Weighted clusters for the transverse-field Ising antiferromagnet on the line graph of the tungsten carbide net, J = (1, 1, 1), h = 1.5

Spins 1/2 with Pauli matrices X, Y, Z sit on the infinite line graph of the tungsten carbide net (a site on each of its bonds, with two sites joined if those bonds meet). Its 3D cell has six sites (A1 to A6), and A2(0,0,1) is A2 shifted by (0,0,1) cells. Each cell's 30 bonds form three symmetry classes:
class 1, J₁ = 1: A1–A2, A1–A2(0,0,1), A3–A5, A3–A5(0,0,−1), A4–A6, A4–A6(0,0,−1) (making chains)
class 2, J₂ = 1: A1–A3, A1–A3(1,0,1), A1–A4, A1–A4(1,1,1), A2–A5, A2–A5(1,0,−1), A2–A6, A2–A6(1,1,−1), A3–A6, A3–A6(0,1,−1), A4–A5, A4–A5(0,−1,−1) (making a connected net)
class 3, J₃ = 1: A1–A5, A1–A5(1,0,0), A1–A6, A1–A6(1,1,0), A2–A3, A2–A3(1,0,0), A2–A4, A2–A4(1,1,0), A3–A4, A3–A4(0,1,0), A5–A6, A5–A6(0,1,0) (making sheets)
H = Σ J ZᵢZⱼ − h Σ Xᵢ counts each bond once, with h = 1.5. Bound the ground-state energy per site, e.

Bounds are rounded outwards (lower ones down, upper ones up), and a tiny safety margin can shift even round values. Unless stated otherwise, gaps and percentages come from the printed numbers.

Let z₁, z₂, z₃ be the means of ⟨ZZ⟩ over each class and x that of ⟨X⟩ over the sites. Then e = z₁ + 2z₂ + 2z₃ − 1.5 x. A site's X term anticommutes with its half of its bonds, of norm 5. Their squares add, so e ≥ −√(1.5² + 5²) ≥ −5.2202.

Any state bounds e from above. These repeat a unit along the given cell vectors, perhaps with commuting or disjoint gates on top, so that interval arithmetic can evaluate them on the infinite lattice.
optimized unit | repeated by | e ≤
six unentangled spins | (1,0,0) (0,1,0) (0,0,1) | −1.5625 + 10⁻⁶
six spins with 30 commuting gates exp(−iθSᶻSᶻ), one a bond, in local axes | (1,0,0) (0,1,0) (0,0,1) | −1.8537
one 12-site cluster | (1,0,0) (0,1,0) (0,0,2) | −1.7338
one 12-site cluster joined by three 4-site gates | (1,1,−1) (1,0,0) (0,1,1) | −1.8299

For Anderson's cluster bound, spread one cell's total couplings, 6 for z₁, 12 for z₂, 12 for z₃ and −9 for x, over the matching terms in a cluster, to make an operator W. Averaged over its symmetry copies, ⟨W⟩ = 6e in the ground state, so e ≥ λ/6 for its lowest eigenvalue λ. The weights can be tuned, and other terms added with weights that cancel over equivalent places, since neither changes that average. These are six of 50 clusters tried with tuned weights, each the best trade-off of bound and simplicity in its size range, except IV, picked as a weaker contrast:
I, A1 with four of its ten neighbours: A1, A5, A6, A3, A4
II, a 6-site simplex: A1, A2, A3, A4, A5, A6
III, a 5-site simplex with four of its 26 neighbours: A1, A3, A4, A5, A6, A2, A2(0,0,1), A3(1,0,1), A4(1,1,1)
IV, a class-3 triangle with six of its 18 neighbours: A1, A5, A6, A2, A3, A4, A2(0,0,1), A3(0,0,1), A4(0,0,1)
V, A1 with its ten neighbours: A1, A2, A2(0,0,1), A5, A6, A5(1,0,0), A6(1,1,0), A3, A4, A3(1,0,1), A4(1,1,1)
VI, A1 with its ten neighbours and two further sites: A1, A2, A2(0,0,1), A1(0,0,1), A1(0,0,−1), A5, A6, A5(1,0,0), A6(1,1,0), A3, A4, A3(1,0,1), A4(1,1,1)

The table has certified lower bounds on e, with the number of free weights in brackets. The gap is from a row's best bound to the best trial state's energy, relative to that energy's magnitude, 1.8537.
cluster | sites | bonds by class | equal weights | tuned weights | added pair terms | added three-site terms | gap | seconds
I | 5 | 2+4+4 | −2.1345 | −2.1345 (5) | −2.1345 (11) | −2.1345 (34) | 15% | 0.1
II | 6 | 3+6+6 | −2.0025 | none free | none free | none free | 8.0% | <0.1
III | 9 | 4+8+9 | −2.0966 | −1.9863 (15) | −1.9499 (38) | −1.9491 (162) | 5.1% | 43
IV | 9 | 6+6+9 | −2.2974 | −1.9983 (5) | −1.9537 (11) | −1.9517 (43) | 5.3% | 1
V | 11 | 6+12+12 | −1.9890 | −1.9406 (9) | −1.9007 (21) | −1.8997 (82) | 2.5% | 17
VI | 13 | 8+12+12 | −2.0900 | −1.9400 (11) | −1.9007 (37) | not run | 2.5% | 18
On V, tuned weights close 36% of the gap from −1.9890, added pair terms 29% and added three-site terms 0.74%.

Number the sites of V from 1 to 11. Each row's terms share its weight evenly.
for | terms | equal weight | mean in a ground state of that W | tuned weight
z₁ | 1–2, 1–3 | 2 | −0.140 | 3.3
z₁ | 4–8, 5–9, 6–10, 7–11 | 4 | −0.133 | 2.7
z₂ | 1–8, 1–9, 1–10, 1–11 | 4 | −0.140 | 6.6
z₂ | 2–4, 2–5, 3–6, 3–7 | 4 | −0.133 | 2.7
z₂ | 4–9, 5–8, 6–11, 7–10 | 4 | −0.133 | 2.7
z₃ | 1–4, 1–5, 1–6, 1–7 | 4 | −0.140 | 6.7
z₃ | 2–8, 2–9, 3–10, 3–11 | 4 | −0.133 | 2.7
z₃ | 4–5, 6–7 | 2 | −0.133 | 1.3
z₃ | 8–9, 10–11 | 2 | −0.133 | 1.3
x | 1 | −9/11 | 0.779 | −6.3
x | 2, 3 | −18/11 | 0.885 | −0.5
x | 4, 5, 6, 7 | −36/11 | 0.885 | −1.1
x | 8, 9, 10, 11 | −36/11 | 0.885 | −1.1
Equal weights let x be 0.779 on site 1 but 0.885 on the equivalent site 4. Tuning gives these two terms the weights −6.3 and −0.28, and both means become 0.865 in a mixture of the tuned W's lowest states. With these rounded weights, interval Cholesky factorization proves W ≥ −11.6474, so e ≥ −1.9413. The table's −1.9406 comes from a separate certificate, with the weights tuned to seven decimals.

That optimum still tells apart operators that the lattice makes equivalent. Added terms equalize the sets (a), (b) and (c) in turn, each the best of up to four tried, using six of the twelve further free weights.
set | added terms | mean just before its turn | weight
(a) | Y₁Y₄, Y₁Y₅, Y₁Y₆, Y₁Y₇ | 0.167 | −1.19
(a) | Y₂Y₈, Y₂Y₉, Y₃Y₁₀, Y₃Y₁₁ | 0.307 | 0.59
(a) | Y₄Y₅, Y₆Y₇ | 0.307 | 0.3
(a) | Y₈Y₉, Y₁₀Y₁₁ | 0.307 | 0.3
(b) | Y₁Y₈, Y₁Y₉, Y₁Y₁₀, Y₁Y₁₁ | 0.172 | −1.19
(b) | Y₂Y₄, Y₂Y₅, Y₃Y₆, Y₃Y₇ | 0.235 | 0.59
(b) | Y₅Y₈, Y₄Y₉, Y₇Y₁₀, Y₆Y₁₁ | 0.231 | 0.6
(c) | Y₁Y₂, Y₁Y₃ | 0.161 | −0.6
(c) | Y₄Y₈, Y₅Y₉, Y₆Y₁₀, Y₇Y₁₁ | 0.312 | 0.6
The 13 earlier weights are now 3, 3, 6, 3, 3, 6, 3, 1.5, 1.5, −6.72, −0.46, −0.91, −0.91. With this rounding, W ≥ −11.4101, so e ≥ −1.9017, a gain of 0.0396. With unrounded weights, the three steps bring 70.2%, 3.4% and 26.4% of the gain. The table's −1.9007 comes from a separate certificate, with all 21 free weights tuned to seven decimals.

The best lower bound is the table's entry for V with added three-site terms, whose certificate isn't printed. So −1.8997 ≤ e ≤ −1.8537, which is 0.2912 to 0.3372 below the unentangled state's −1.5625.
uncertified mean | optimum of cluster V | best trial state | difference × coefficient in e
z₁ | −0.1196 | −0.1015 | 0.0181
z₂ | −0.1195 | −0.1015 | 0.0360
z₃ | −0.1196 | −0.1015 | 0.0362
x | 0.8679 | 0.8973 | −0.0441
The last column adds up to 0.0462, which differs from cluster V's gap of 0.0460 owing to rounding.

Retuning cluster V, without added terms, at other values of h gives these bounds, beside its uncertified means:
h | e ≥ | z₁ | z₂ | z₃ | x
0 | −1.0001 | −0.03 | −0.15 | −0.33 | 0.00
0.5 | −1.1632 | −0.17 | −0.17 | −0.17 | 0.60
1 | −1.5228 | −0.15 | −0.15 | −0.15 | 0.80
2 | −2.3827 | −0.12 | −0.12 | −0.12 | 0.90
2.5 | −2.8386 | −0.11 | −0.11 | −0.11 | 0.92
3.5 | −3.7750 | −0.09 | −0.09 | −0.09 | 0.95
Used as a trial state at another h, the original ground state has energy e + (−x)(h − 1.5), which can't be below that row's bound. Since e ≤ −1.8537, h = 3.5 gives x ≤ (−3.7750 + 1.8537)/(−2) ≤ 0.961 and h = 0.5 gives x ≥ (−1.1632 + 1.8537)/1 ≥ 0.690.